Ising triangular tube, with J₁, J₂, J₃ and h

Each cell of an infinite triangular tube has spins a, b and c, each ±1. A prime marks a spin of the previous cell. The energy is the sum over cells of w = J₁(ab + bc + ac) + J₂(aa′ + bb′ + cc′) + J₃abc − h(a + b + c). Bound the least energy per cell, E₀, over all sequences, for (J₁, J₂, J₃, h) = (3, 4, −4, 9), (−7, 3, 5, 3) and (2, 1, −2, 4).

A sequence is a walk v → v′ on 8 states, the last cell, and w(x) is the cost of appending x. For any function u, u(v′) − u(v) telescopes, so E₀ ≥ min [w + u(v′) − u(v)] over all steps. Any cycle's mean cost is an upper bound, and the best u reaches the minimum mean cycle.

For (3, 4, −4, 9), no step is cheaper than appending +++ to −−−, so E₀ ≥ 9 − 12 − 4 − 27 = −34. Let fₖ(v) = min [w + fₖ₋₁(v′)], with f₀ = 0, be the least cost of k steps from v.

v | w(+++) | w(++−) | w(+−+) | w(+−−) | w(−++) | w(−+−) | w(−−+) | w(−−−) | f₁ | f₂ | f₃ | f₄
+++ | −10 | −4 | −4 | −2 | −4 | −2 | −2 | 28 | −10 | −28 | −40 | −58
++− | −18 | 4 | −12 | 6 | −12 | 6 | −10 | 36 | −18 | −36 | −48 | −66
+−+ | −18 | −12 | 4 | 6 | −12 | −10 | 6 | 36 | −18 | −36 | −48 | −66
+−− | −26 | −4 | −4 | 14 | −20 | −2 | −2 | 44 | −26 | −38 | −56 | −68
−++ | −18 | −12 | −12 | −10 | 4 | 6 | 6 | 36 | −18 | −36 | −48 | −66
−+− | −26 | −4 | −20 | −2 | −4 | 14 | −2 | 44 | −26 | −38 | −56 | −68
−−+ | −26 | −20 | −4 | −2 | −4 | −2 | 14 | 44 | −26 | −38 | −56 | −68
−−− | −34 | −12 | −12 | 6 | −12 | 6 | 6 | 52 | −34 | −44 | −62 | −74

Cutting the walk into free pieces of k steps gives E₀ ≥ min fₖ/k = −34, −22, −62/3, −37/2. Karp's algorithm finds the cycle (++− −−+), which gives E₀ ≤ −15, leaving gaps of 28%, 10%, 8.5%, 5.2%. Gaps are relative to the full range of the energy per cell, from the minimum to the maximum mean cycle, 67. Take u = min [fₖ + 15k] over k = 0 to 4. Then no excess Δ = w + u(v′) − u(v) + 15 is negative:

v | u | Δ(+++) | Δ(++−) | Δ(+−+) | Δ(+−−) | Δ(−++) | Δ(−+−) | Δ(−−+) | Δ(−−−)
+++ | 0 | 5 | 5 | 5 | 2 | 5 | 2 | 2 | 24
++− | −6 | 3 | 19 | 3 | 16 | 3 | 16 | 0 | 38
+−+ | −6 | 3 | 3 | 19 | 16 | 3 | 0 | 16 | 38
+−− | −11 | 0 | 16 | 16 | 29 | 0 | 13 | 13 | 51
−++ | −6 | 3 | 3 | 3 | 0 | 19 | 16 | 16 | 38
−+− | −11 | 0 | 16 | 0 | 13 | 16 | 29 | 13 | 51
−−+ | −11 | 0 | 0 | 16 | 13 | 16 | 13 | 29 | 51
−−− | −19 | 0 | 16 | 16 | 29 | 16 | 29 | 29 | 67

Δ vanishes along −−+ → ++− → −−+, which repeats (++− −−+), so E₀ = −J₁ − 3J₂ = −15. The only other such cycles, (+−+ −+−) and (+−− −++), share no state with it or each other, so there is no residual entropy. Now vary h ≥ 0 alone. As E₀ is concave, certificates at the crossings and limits (not shown) prove the whole table.

a ground state | E₀ | range
(++− −−+) | −15 | 0 ≤ h ≤ 10
(+++ +−−) | −5 − h | 10 ≤ h ≤ 11
(+++) | 17 − 3h | h ≥ 11

For (−7, 3, 5, 3), no step is cheaper than appending +++ to −−−, so E₀ ≥ −21 − 9 + 5 − 9 = −34.

v | w(+++) | w(++−) | w(+−+) | w(+−−) | w(−++) | w(−+−) | w(−−+) | w(−−−) | f₁ | f₂ | f₃ | f₄
+++ | −16 | 2 | 2 | 12 | 2 | 12 | 12 | −26 | −26 | −60 | −86 | −120
++− | −22 | 8 | −4 | 18 | −4 | 18 | 6 | −20 | −22 | −54 | −82 | −114
+−+ | −22 | −4 | 8 | 18 | −4 | 6 | 18 | −20 | −22 | −54 | −82 | −114
+−− | −28 | 2 | 2 | 24 | −10 | 12 | 12 | −14 | −28 | −54 | −88 | −114
−++ | −22 | −4 | −4 | 6 | 8 | 18 | 18 | −20 | −22 | −54 | −82 | −114
−+− | −28 | 2 | −10 | 12 | 2 | 24 | 12 | −14 | −28 | −54 | −88 | −114
−−+ | −28 | −10 | 2 | 12 | 2 | 12 | 24 | −14 | −28 | −54 | −88 | −114
−−− | −34 | −4 | −4 | 18 | −4 | 18 | 18 | −8 | −34 | −60 | −94 | −120

So E₀ ≥ min fₖ/k = −34, −30, −94/3, −30. Karp's algorithm finds the cycle (+++ −−−), which gives E₀ ≤ −30, leaving gaps of 7.4%, 0, 2.5%, 0. Gaps are relative to the full range, 54. Take u = min [fₖ + 30k] over k = 0 to 4. Then no excess Δ = w + u(v′) − u(v) + 30 is negative:

v | u | Δ(+++) | Δ(++−) | Δ(+−+) | Δ(+−−) | Δ(−++) | Δ(−+−) | Δ(−−+) | Δ(−−−)
+++ | 0 | 14 | 32 | 32 | 42 | 32 | 42 | 42 | 0
++− | 0 | 8 | 38 | 26 | 48 | 26 | 48 | 36 | 6
+−+ | 0 | 8 | 26 | 38 | 48 | 26 | 36 | 48 | 6
+−− | 0 | 2 | 32 | 32 | 54 | 20 | 42 | 42 | 12
−++ | 0 | 8 | 26 | 26 | 36 | 38 | 48 | 48 | 6
−+− | 0 | 2 | 32 | 20 | 42 | 32 | 54 | 42 | 12
−−+ | 0 | 2 | 20 | 32 | 42 | 32 | 42 | 54 | 12
−−− | −4 | 0 | 30 | 30 | 52 | 30 | 52 | 52 | 22

Δ vanishes along −−− → +++ → −−−, which repeats (+++ −−−), so E₀ = 3J₁ − 3J₂ = −30. No other cycle ties. A cheapest fault, …(+++ −−−) +++ +++ −−− (+++ −−−)…, pays 14 on +++ → +++. Now vary J₃ alone.

a ground state | E₀ | range
(+++) | J₃ − 21 | J₃ ≤ −9
(+++ −−−) | −30 | −9 ≤ J₃ ≤ 23
(++− −−−) | −7 − J₃ | J₃ ≥ 23

For (2, 1, −2, 4), no step is cheaper than appending +++ to −−−, so E₀ ≥ 6 − 3 − 2 − 12 = −11.

v | w(+++) | w(++−) | w(+−+) | w(+−−) | w(−++) | w(−+−) | w(−−+) | w(−−−) | f₁ | f₂ | f₃ | f₄
+++ | −5 | −3 | −3 | −1 | −3 | −1 | −1 | 17 | −5 | −10 | −15 | −20
++− | −7 | −1 | −5 | 1 | −5 | 1 | −3 | 19 | −7 | −12 | −17 | −22
+−+ | −7 | −5 | −1 | 1 | −5 | −3 | 1 | 19 | −7 | −12 | −17 | −22
+−− | −9 | −3 | −3 | 3 | −7 | −1 | −1 | 21 | −9 | −14 | −19 | −24
−++ | −7 | −5 | −5 | −3 | −1 | 1 | 1 | 19 | −7 | −12 | −17 | −22
−+− | −9 | −3 | −7 | −1 | −3 | 3 | −1 | 21 | −9 | −14 | −19 | −24
−−+ | −9 | −7 | −3 | −1 | −3 | −1 | 3 | 21 | −9 | −14 | −19 | −24
−−− | −11 | −5 | −5 | 1 | −5 | 1 | 1 | 23 | −11 | −16 | −21 | −26

So E₀ ≥ min fₖ/k = −11, −8, −7, −13/2. Karp's algorithm finds the cycle (+++), which gives E₀ ≤ −5, leaving gaps of 21%, 11%, 7.1%, 5.4%. Gaps are relative to the full range, 28. Take u = min [fₖ + 5k] over k = 0 to 4. Then no excess Δ = w + u(v′) − u(v) + 5 is negative:

v | u | Δ(+++) | Δ(++−) | Δ(+−+) | Δ(+−−) | Δ(−++) | Δ(−+−) | Δ(−−+) | Δ(−−−)
+++ | 0 | 0 | 0 | 0 | 0 | 0 | 0 | 0 | 16
++− | −2 | 0 | 4 | 0 | 4 | 0 | 4 | 0 | 20
+−+ | −2 | 0 | 0 | 4 | 4 | 0 | 0 | 4 | 20
+−− | −4 | 0 | 4 | 4 | 8 | 0 | 4 | 4 | 24
−++ | −2 | 0 | 0 | 0 | 0 | 4 | 4 | 4 | 20
−+− | −4 | 0 | 4 | 0 | 4 | 4 | 8 | 4 | 24
−−+ | −4 | 0 | 0 | 4 | 4 | 4 | 4 | 8 | 24
−−− | −6 | 0 | 4 | 4 | 8 | 4 | 8 | 8 | 28

Δ vanishes along +++ → +++, which repeats (+++), so E₀ = 3J₁ + 3J₂ + J₃ − 3h = −5. Other cycles, such as (+++ ++−), (+++ +−+), (+++ +−−) and (+++ −++), have no excess either. In all, 25 steps on 7 states lie on such cycles. The largest eigenvalue of their adjacency matrix is the root 4.1474 of x³ − 3x² − 5x + 1, whose logarithm, 1.422, is the residual entropy per cell. Now vary h ≥ 0 alone.

a ground state | E₀ | range
(++− −−+) | −5 | 0 ≤ h ≤ 4
(+++) | 7 − 3h | h ≥ 4